Sums of squares for a spin-½ chain with XXX, XZ and ZX terms

Each site n ∈ ℤ has a spin ½, with Pauli matrices Xₙ, Yₙ, Zₙ, and

H = Σₙ [−XₙXₙ₊₁Xₙ₊₂ − 1.5 (XₙZₙ₊₁ + ZₙXₙ₊₁)].

Bound the ground-state energy per site, e, by writing H as a constant plus squares.

Bounds are rounded outwards (lower ones down, upper ones up), but values after ≈ are rounded to the nearest. Gaps come from the printed numbers.

Term by term, e ≥ −4. Anticommuting terms do better, with a term shared among its translates where that helps: (−0.75X₁Z₂ − 0.75X₂Z₃)² = 1.125 and (−X₁X₂X₃ − 0.75Z₁X₂ − 0.75Z₂X₃)² = 2.125, so e ≥ −√1.125 − √2.125 ≥ −2.519.

A square A†A has a nonnegative mean, and a Pauli string's lies in [−1, 1]. Write ≃ for equality once summed over translates.
A = 5 − 3Z₁X₂ − 3Z₂X₃ − 2X₁X₂X₃ has A†A = 47 − 30Z₁X₂ − 30Z₂X₃ − 20X₁X₂X₃ ≃ 47 − 60Z₁X₂ − 20X₁X₂X₃.
B = 5 − 3X₁Z₂ − 3X₂Z₃ − 2X₁X₂X₃ has B†B = 47 − 30X₁Z₂ − 30X₂Z₃ − 20X₁X₂X₃ ≃ 47 − 60X₁Z₂ − 20X₁X₂X₃.
The summand of H is then ≃ 0.025 A†A + 0.025 B†B − 2.35, so e ≥ −2.35.

A better choice:
C = 5 − 3X₁Z₂ − 3X₂Z₃ − X₁X₂X₃ − X₂X₃X₄ has C†C = 45 − 30X₁Z₂ − 30X₂Z₃ + 2X₁X₄ − 10X₁X₂X₃ − 10X₂X₃X₄ ≃ 45 − 60X₁Z₂ + 2X₁X₄ − 20X₁X₂X₃.
D = 7 − 2Z₁X₂ − 4Z₂X₃ − 3Z₃X₄ − 2X₁X₂X₃ − X₂X₃X₄ has D†D = 83 − 28Z₁X₂ − 56Z₂X₃ − 42Z₃X₄ + 4X₁X₄ − 28X₁X₂X₃ − 14X₂X₃X₄ + 4Z₁X₃X₄ + 12Z₁X₂Z₃X₄ ≃ 83 − 126Z₁X₂ + 4X₁X₄ − 42X₁X₂X₃ + 4Z₁X₃X₄ + 12Z₁X₂Z₃X₄.
E = Z₁X₂ − 3iZ₁Y₃ + 2X₁X₂X₃ − 4X₂X₃X₄ has E†E = 30 − 16X₁X₄ − 8Z₁X₃X₄ − 24Z₁X₂Z₃X₄.
The summand of H is then ≃ (1/40) C†C + (1/84) D†D + (1/168) E†E − 55/24 − (1/420) X₁X₄, so e ≥ −55/24 − 1/420 = −1927/840 ≈ −2.2940.

Matrix-product states of bond dimension χ give e ≤ −2.073 (χ = 2) and −2.083 (χ = 4 to 32). From its unrounded means, the best has ⟨C†C⟩ = 4.4, ⟨D†D⟩ = 3.6 and ⟨E†E⟩ = 9.4. With their weights these contribute 0.110 + 0.043 + 0.056 = 0.209 to its excess of about 0.211 over −1927/840, and the leftover strings the rest. The best product state found has −1.961, which puts the correlation energy at about 0.122. Gaps to −2.083 below are fractions of that.

A semidefinite program finds the best squares built from all strings, of limited length, in a window of sites, with leftover terms of H bounded by their size:

most factors | most sites spanned | window | strings | e ≥ | gap | time
1 | 1 | 4 | 13 | −4 | 16× | 0.01 s
1 | 1 | 12 | 37 | −4 | 16× | 0.02 s
2 | 2 | 4 | 40 | −2.250 | 137% | 0.02 s
2 | 2 | 10 | 112 | −2.151 | 56% | 0.3 s
2 | 3 | 6 | 100 | −2.139 | 46% | 0.2 s
3 | 3 | 4 | 112 | −2.250 | 137% | 0.1 s
3 | 3 | 6 | 208 | −2.131 | 39% | 2 s
2 | 3 | 10 | 184 | −2.109 | 21% | 2 s

So −2.109 ≤ e ≤ −2.083. The lower bound comes from the row (2, 3, 10), by a separate certificate that is not printed. The row (2, 3, 6) falls from −2.139 to −2.149 when the squares may not use Xₙ anywhere, −2.145 without Yₙ, −2.144 without XₙXₙ₊₁, −2.142 without Zₙ, −2.141 without ZₙXₙ₊₁, −2.141 without XₙZₙ₊₁, −2.141 without YₙXₙ₊₁ and −2.141 without the identity. Other strings, which it uses no more than these, were not tested.

uncertified mean | best row's optimum | trial state
XₙXₙ₊₁Xₙ₊₂ | 0.349 | 0.404
XₙZₙ₊₁ | 0.587 | 0.560
ZₙXₙ₊₁ | 0.587 | 0.560
XₙXₙ₊₃ | 0.393 | 0.541
ZₙXₙ₊₂Xₙ₊₃ | 0.226 | 0.249
ZₙXₙ₊₁Zₙ₊₂Xₙ₊₃ | 0.501 | 0.414